The ground-state spin of Mn₉ as a 3×3 grid

Sites 1, 2, 3, 7, 8, 9 are Mn²⁺ (s = 5/2); sites 4, 5, 6 are Mn³⁺ (s = 2). H = Σ J Sᵢ·Sⱼ over 12 bonds (model values, cm⁻¹):
J = 4 on 1–4, 2–5, 3–6, 4–7, 5–8, 6–9
J = −4 on 4–5, 5–6
J = 2 on 1–2, 2–3, 7–8, 8–9
Without diagonalizing, which total spin from 0 to 21 has the least energy E(S)? M is the total Sᶻ.

Bounds are rounded outwards (lower ones down, upper ones up). Differences and the percentage come from the printed bounds.

Lieb–Mattis fails on the loop 1–2–5–4–1, with its 3 antiferromagnetic bonds. A best collinear state turns 2, 4, 6, 8 down and frustrates 4–5, 5–6, for an energy −202 + 2×32 = −138 and |M| = 3.

S(A) sums the spins on the sites A, and a ⊗ b → c gives the sizes of two spins and of their sum. In a coupled state Sᵢ acts as gᵢS(A) (projection theorem), with g = 1 at first. Joining A to B adds the energy K times the product S(A)·S(B), where K = Σ J gᵢgⱼ over the bonds between them:
  Align S(1,7) to 5: g = 1/2.
  Align S(2,8) to 5: g = 1/2.
  Align S(3,9) to 5: g = 1/2.
  S(1,7) with S₄, 5 ⊗ 2 → 3: product (12 − 30 − 6)/2 = −12, K = 2×4×(1/2) = 4, energy −48; g scales by (30 − 12)/12 = 3/2 and −1/2.
  S(2,8) with S₅, 5 ⊗ 2 → 3: product (12 − 30 − 6)/2 = −12, K = 2×4×(1/2) = 4, energy −48; g scales by (30 − 12)/12 = 3/2 and −1/2.
  S(3,9) with S₆, 5 ⊗ 2 → 3: product (12 − 30 − 6)/2 = −12, K = 2×4×(1/2) = 4, energy −48; g scales by (30 − 12)/12 = 3/2 and −1/2.
  S(1,4,7) with S(3,6,9), 3 ⊗ 3 → 6: product (42 − 12 − 12)/2 = 9, K = 0, energy 0; g scales by 1/2 and 1/2.
  S(1,3,4,6,7,9) with S(2,5,8), 6 ⊗ 3 → 3: product (12 − 42 − 12)/2 = −21, K = 4×2×(3/8)×(3/4) − 2×4×(−1/2)×(−1/4) = 1.25, energy −26.25.
So min E ≤ −3×48 − 26.25 = −170.25, with S = 3. A matrix-product state certifies E(3) ≤ −177.95. Any sector with a lower bound above that is out.

Split H − 20M into solvable pieces, whose minima add up to a lower bound. M′ is a piece's own M:
  4 S₁·S₄ − 10M′ is least at 5/2 ⊗ 2 → 3/2: 4×(−5.5) − 10×(3/2) = −37; likewise S₃·S₆, S₄·S₇ and S₆·S₉
  4 S₂·S₅ − 10M′ is least at 5/2 ⊗ 2 → 3/2: 4×(−5.5) − 10×(3/2) = −37; likewise S₅·S₈
  −4 S₄·S₅ is least at 2 ⊗ 2 → 4: 4×(−4) = −16; likewise S₅·S₆
  2 S₂·S(1,3) − 10M′ is least at 5/2 ⊗ 5 → 9/2: 2×(−7) − 10×(9/2) = −59; likewise S₈·S(7,9)
The pieces' fields total 2×10 = 20 on every site. The sum is −4×37 − 2×37 − 2×16 − 2×59 = −372, so at M = S, E(S) ≥ −372 + 20S. That reaches −177.95 at S ≈ 9.70, and excludes S ≥ 10.

A moment bound minimizes ⟨H⟩ requiring only ⟨O†O⟩ ≥ 0 for spin polynomials O of a given degree (at degree 3, scalars and vectors on connected sites), and that S² acts as S(S+1) in the moments used. Optimality adds two facts about a sector's lowest state: ⟨[H, Sᵢ·Sⱼ×Sₖ]⟩ = 0, and ⟨[O, [H, O]]⟩ ≥ 0 for O = Σ c Sᵢ·Sⱼ. Certified bounds on E(S) (costs are for S = 3), with a dash where one wasn't run:
S | multiplets | degree 1 (13 moments, <0.1 s) ≥ | degree 2 (204, <0.1 s) ≥ | + optimality (204, 0.2 s) ≥ | + degree 3 (848, 0.7 s) ≥ | trial ≤
0 | 9225 | −200.47 | −166.20 | – | – | –
1 | 26,655 | −211.83 | −171.47 | – | – | –
2 | 41,200 | −216.05 | −176.99 | −176.85 | −175.98 | −175.81
3 | 51,485 | −215.43 | −179.49 | −179.33 | −178.12 | −177.95
4 | 56,835 | −210.67 | −174.05 | −173.80 | −172.57 | −172.17
5 | 57,325 | −204.01 | −167.02 | – | – | –
6 | 53,675 | −196.01 | −158.53 | – | – | –
7 | 47,040 | −186.67 | −148.59 | – | – | –
8 | 38,751 | −176.01 | −137.20 | – | – | –
9 | 30,063 | −164.01 | – | – | – | –
The spins not listed are already excluded.

Degree 1 removes S = 8 and 9; degree 2 removes S = 0, 1, 2 and 4 to 7. E(3) is enclosed to 0.17 cm⁻¹ (0.096% of 177.95). So the ground state has S = 3, as the collinear state suggests. The lowest level of another spin lies between −175.98 + 177.95 = 1.97 and −175.81 + 178.12 = 2.31 cm⁻¹ higher.

Uncertified mean ⟨Sᶻᵢ⟩ at M = S = 3 in the last relaxation (trial state in brackets): 1.94 (1.94) on {1,3,7,9}, −1.67 (−1.67) on {2,8}, −1.18 (−1.18) on {4,6}, 0.91 (0.93) on {5}. Over all sites they add up to M, apart from rounding.